A donor in a flat parabolic wire and a perpendicular magnetic field

The confinement has ω_x = 4, and B = 2 lies along z. In effective atomic units and without spin, H = ½(p + A)² + 8x² − 1/r, with A = (0, 2x). Enclose E, the second level with even parity under (x, y) → (−x, −y), in the 2D continuum.

Bounds, including intermediate ones, are rounded outwards (lower ones down, upper ones up). Gaps and percentages come from the printed numbers.

Expanded, H = H₀ − 1/r with H₀ = ½p² + 10x² + 2x p_y. Its normal modes have Ω⁴ − 20Ω² = 0, or Ω = 0 and 4.472. So its spectrum in the sector starts at E₀ ≈ 2.236.

Giving 0.195p² to the attraction puts its level n = 3/2 at −(2/9)/0.39. Then H₀ − 0.195p² has Ω⁴ − 12.2Ω² = 0, or Ω = 0 and 3.4928, so it's at least 1.7464. Together, E ≥ 1.1765.

To prove E ≥ ε, show that H − ε has at most one negative eigenvalue. For a share t of the kinetic energy, write H − ε = [t(p² + λ²)/2 − 1/r] + W. The bracket is diagonal in the Sturmians, which are Coulomb functions with the common exponent λ and ⟨1/r⟩ = 1. Its entries are tλn − 1, with n = radial nodes + |m| + ½, so only the first few are negative. If W ≥ 0, then W ≥ WP(PWP)⁻¹PW for any projector P (Aronszajn), and with P on a few Sturmians that leaves a finite matrix. For one function φ, with w = ⟨s, Wφ⟩ on each Sturmian s, the determinant changes sign, so that one negative eigenvalue is lifted, if ⟨φ, Wφ⟩ + Σw²/(tλn − 1) < 0. Sturmians left out of a table have w = 0.

Take t = 0.34, λ = 1.8 and ε = 1.26. Then H₀ − 0.17p² has Ω⁴ − 13.2Ω² = 0, or Ω = 0 and 3.633, so it's at least 1.8165. That is at least ε + tλ²/2 = 1.8108, so W ≥ 0. For the single Sturmian φ with n, m = 3/2, 0,
  Wφ = [1.782/r − 2.88 + 10x² + 2x p_y]φ.
The table has each operator's element between s and φ at λ = 1. By scaling, w is their sum with the weights −2.88/1.8 = −1.6, 10/1.8³ ≈ 1.7147 and 2/1.8 ≈ 1.1111, plus 1.782 for s = φ.
s (n, m) | overlap | x² | x p_y | w | tλn − 1 | w²/(tλn − 1)
1/2, 0 | −1/2 | −9/8 | 0 | −1.129 | −0.694 | −1.837
3/2, 0 | 3/2 | 39/8 | 0 | 7.741 | −0.082 | −730.8
5/2, 0 | −1 | −63/8 | 0 | −11.90 | 0.53 | 267.2
5/2, 2 | 0 | −25√6/16 | −√6/4 | −7.243 | 0.53 | 98.98
5/2, −2 | 0 | −25√6/16 | √6/4 | −5.882 | 0.53 | 65.28
7/2, 0 | 0 | 45/8 | 0 | 9.645 | 1.142 | 81.46
7/2, 2 | 0 | 11√30/16 | √30/8 | 7.218 | 1.142 | 45.62
7/2, −2 | 0 | 11√30/16 | −√30/8 | 5.696 | 1.142 | 28.41
9/2, 0 | 0 | −3/2 | 0 | −2.572 | 1.754 | 3.771
9/2, 2 | 0 | −3√10/8 | 0 | −2.033 | 1.754 | 2.356
9/2, −2 | 0 | −3√10/8 | 0 | −2.033 | 1.754 | 2.356
The last column and ⟨φ, Wφ⟩ = 7.741 add up to −130 < 0. That lifts one of the two negative eigenvalues, so E ≥ 1.26.

Now P takes all Sturmians with n ≤ N. The upper bound is Rayleigh–Ritz's in the same shells, with its own λ, and both are checked in interval arithmetic.
N | functions | λ | t | lower | upper | gap/binding | seconds, given λ
3/2 | 2 | 2.5 | 0.17 | 1.50 | 9.2 | 27 | 0.01
5/2 | 5 | 2 | 0.2 | 1.59 | 4.0 | 8.6 | 0.01
9/2 | 13 | 2.5 | 0.12 | 1.72 | 2.72 | 3.6 | 0.01
13/2 | 25 | 3 | 0.072 | 1.83 | 2.35 | 1.8 | 0.02
19/2 | 50 | 4 | 0.038 | 1.889 | 2.16 | 0.96 | 0.02
27/2 | 98 | 4 | 0.035 | 1.916 | 2.026 | 0.39 | 0.04
39/2 | 200 | 4 | 0.0334 | 1.928 | 1.972 | 0.16 | 0.2
55/2 | 392 | 5 | 0.0213 | 1.944 | 1.9571 | 0.047 | 0.5
73/2 | 685 | 6 | 0.0148 | 1.9517 | 1.9546 | 0.010 | 3
With E₀ ≈ 2.23607, the binding energy obeys 0.2814 ≤ E₀ − E ≤ 0.2844, and relative gaps use its lower end. The earlier lower bounds fall short of the best upper one by 277% (shared kinetic energy) and 247% (one-function projection).

Keeping only the lowest angular momenta, at N = 39/2 and the same λ, with t searched afresh:
max abs(m) | its weight in ψ at N = 73/2 (uncertified) | lower | upper
0 | 0.2412 | 1.31 | 7.0
2 | 0.3724 | 1.69 | 3.4
4 | 0.1948 | 1.81 | 2.62
6 | 0.0965 | 1.880 | 2.31
8 | 0.0475 | 1.905 | 2.16

The best Ritz function's moments (uncertified) are ⟨1/r⟩ ≈ 0.513, ⟨x²⟩ ≈ 0.115, ⟨y²⟩ ≈ 8.44 and ⟨L_z⟩ ≈ 0.142.

Other levels, bounded the same way:
sector | level | lower | upper | level − E ≥ | ≤
odd m | 1 | 1.7345 | 1.7357 | −0.2201 | −0.2160
even m | 1 | −1.05726 | −1.05724 | −3.01186 | −3.00894

Varying a factor on the confining frequencies:
factor | E₀ | binding at least | at most
0.3 | 1.166 | 0.42519 | 0.42585
0.7 | 1.720 | 0.3042 | 0.3088
1 | 2.236 | 0.2814 | 0.2844